Energy bounds for the spin-½ XX chain with Fibonacci bonds

An infinite chain has spins Sₙ of length ½ (ħ = 1). A bond of type A adds SˣₙSˣₙ₊₁ + SʸₙSʸₙ₊₁ to H, and one of type B adds 0.5 (SˣₙSˣₙ₊₁ + SʸₙSʸₙ₊₁). The letters are those of the infinite word that A → AB, B → A generates. Bound the ground-state energy per site, e.

Bounds are rounded outwards (lower ones down, upper ones up). Gaps come from the printed bounds.

The word begins ABAABABAABAABABAABABAABA. The letter counts transform by [[1, 1], [1, 0]], with leading eigenvalue (1 + √5)/2, so A and B have frequencies (−1 + √5)/2 and (3 − √5)/2. Counting longer words in the substituted ones gives theirs likewise. Share each term equally among the windows of three spins that hold it. H is the sum of the windows' operators, so e is at least the mean of their lowest levels.

bonds | frequency | operator | lowest level
AA | −2 + √5 | 0.5 (Sˣ₁Sˣ₂ + Sʸ₁Sʸ₂) + 0.5 (Sˣ₂Sˣ₃ + Sʸ₂Sʸ₃) | −√2/4 ≈ −0.3536
AB | (3 − √5)/2 | 0.5 (Sˣ₁Sˣ₂ + Sʸ₁Sʸ₂) + 0.25 (Sˣ₂Sˣ₃ + Sʸ₂Sʸ₃) | −√5/8 ≈ −0.2795
BA | (3 − √5)/2 | 0.25 (Sˣ₁Sˣ₂ + Sʸ₁Sʸ₂) + 0.5 (Sˣ₂Sˣ₃ + Sʸ₂Sʸ₃) | −√5/8 ≈ −0.2795

So e ≥ −0.2970.

On four spins equal shares give −0.3075. Shares may depend on the word, if they still add up along the chain. These optimized and rounded ones do better:

bonds | frequency | operator | lowest level
AAB | −2 + √5 | 0.35 (Sˣ₁Sˣ₂ + Sʸ₁Sʸ₂) + 0.65 (Sˣ₂Sˣ₃ + Sʸ₂Sʸ₃) + 0.25 (Sˣ₃Sˣ₄ + Sʸ₃Sʸ₄) | −√313/40 ≈ −0.4423
ABA | (3 − √5)/2 | 0 | 0
BAA | −2 + √5 | 0.25 (Sˣ₁Sˣ₂ + Sʸ₁Sʸ₂) + 0.65 (Sˣ₂Sˣ₃ + Sʸ₂Sʸ₃) + 0.35 (Sˣ₃Sˣ₄ + Sʸ₃Sʸ₄) | −√313/40 ≈ −0.4423
BAB | (7 − 3√5)/2 | 0.25 (Sˣ₁Sˣ₂ + Sʸ₁Sʸ₂) + Sˣ₂Sˣ₃ + Sʸ₂Sʸ₃ + 0.25 (Sˣ₃Sˣ₄ + Sʸ₃Sʸ₄) | −√5/4 ≈ −0.5590

So e ≥ −0.2904.

On five spins equal shares give −0.2864. These optimized and rounded ones do better:

bonds | frequency | operator | lowest level
AABA | −2 + √5 | 0.25 (Sˣ₁Sˣ₂ + Sʸ₁Sʸ₂) + 0.35 (Sˣ₂Sˣ₃ + Sʸ₂Sʸ₃) + 0.2 (Sˣ₃Sˣ₄ + Sʸ₃Sʸ₄) + 0.1 (Sˣ₄Sˣ₅ + Sʸ₄Sʸ₅) | −0.3029
ABAA | −2 + √5 | 0.1 (Sˣ₁Sˣ₂ + Sʸ₁Sʸ₂) + 0.2 (Sˣ₂Sˣ₃ + Sʸ₂Sʸ₃) + 0.35 (Sˣ₃Sˣ₄ + Sʸ₃Sʸ₄) + 0.25 (Sˣ₄Sˣ₅ + Sʸ₄Sʸ₅) | −0.3029
ABAB | (7 − 3√5)/2 | 0.1 (Sˣ₁Sˣ₂ + Sʸ₁Sʸ₂) + 0.15 (Sˣ₂Sˣ₃ + Sʸ₂Sʸ₃) + 0.4 (Sˣ₃Sˣ₄ + Sʸ₃Sʸ₄) + 0.1 (Sˣ₄Sˣ₅ + Sʸ₄Sʸ₅) | −(2 + √77)/40 ≈ −0.2694
BAAB | −2 + √5 | 0.05 (Sˣ₁Sˣ₂ + Sʸ₁Sʸ₂) + 0.3 (Sˣ₂Sˣ₃ + Sʸ₂Sʸ₃) + 0.3 (Sˣ₃Sˣ₄ + Sʸ₃Sʸ₄) + 0.05 (Sˣ₄Sˣ₅ + Sʸ₄Sʸ₅) | −(1 + √73)/40 ≈ −0.2386
BABA | (7 − 3√5)/2 | 0.1 (Sˣ₁Sˣ₂ + Sʸ₁Sʸ₂) + 0.4 (Sˣ₂Sˣ₃ + Sʸ₂Sʸ₃) + 0.15 (Sˣ₃Sˣ₄ + Sʸ₃Sʸ₄) + 0.1 (Sˣ₄Sˣ₅ + Sʸ₄Sʸ₅) | −(2 + √77)/40 ≈ −0.2694

So e ≥ −0.2780.

From above, cut the chain into blocks in symmetrized ground states, so that cut bonds average to zero. For example, open blocks have ground energies −0.500 for A, −0.250 for B, −0.901 for AAB, −1.031 for ABA and −0.707 for BAB. Optimized cuts give e ≤ −0.213 for blocks of up to 2 spins, −0.241 for 4, −0.255 for 6, −0.259 for 8, −0.260 for 10, −0.261 for 12 and −0.2623 for 14. With up to six, the main blocks are AABAA (54% of the spins), ABAA (28%) and A (18%). After 15 substitutions A and B become blocks of 1597 and 987 spins that tile the chain with the frequencies of A and B. On them, matrix-product states of bond dimension 16 have energies of at most −425.56 and −262.81, so the mean energy over the mean length gives e ≤ −0.2664.

In the optimized lower bounds below, each window may pass to the next any operator on their common spins, which can beat the shares printed above. A gap is the distance to −0.2664, as a fraction of |e| ≈ 0.2664.

spins | words | equal shares | gap | optimized | gap | time
3 | 3 | −0.2970 | 11% | −0.297 | 11% | 0.06 s
4 | 4 | −0.3075 | 15% | −0.2903 | 9.0% | 0.1 s
5 | 5 | −0.2864 | 7.5% | −0.278 | 4.4% | 0.2 s
6 | 6 | −0.290 | 8.9% | −0.2739 | 2.8% | 0.7 s
7 | 7 | −0.282 | 5.9% | −0.2714 | 1.9% | 5 s

Hence −0.2714 ≤ e ≤ −0.2664. The lower bound comes from the optimized windows of seven spins in this table, by a separate certificate that is not printed.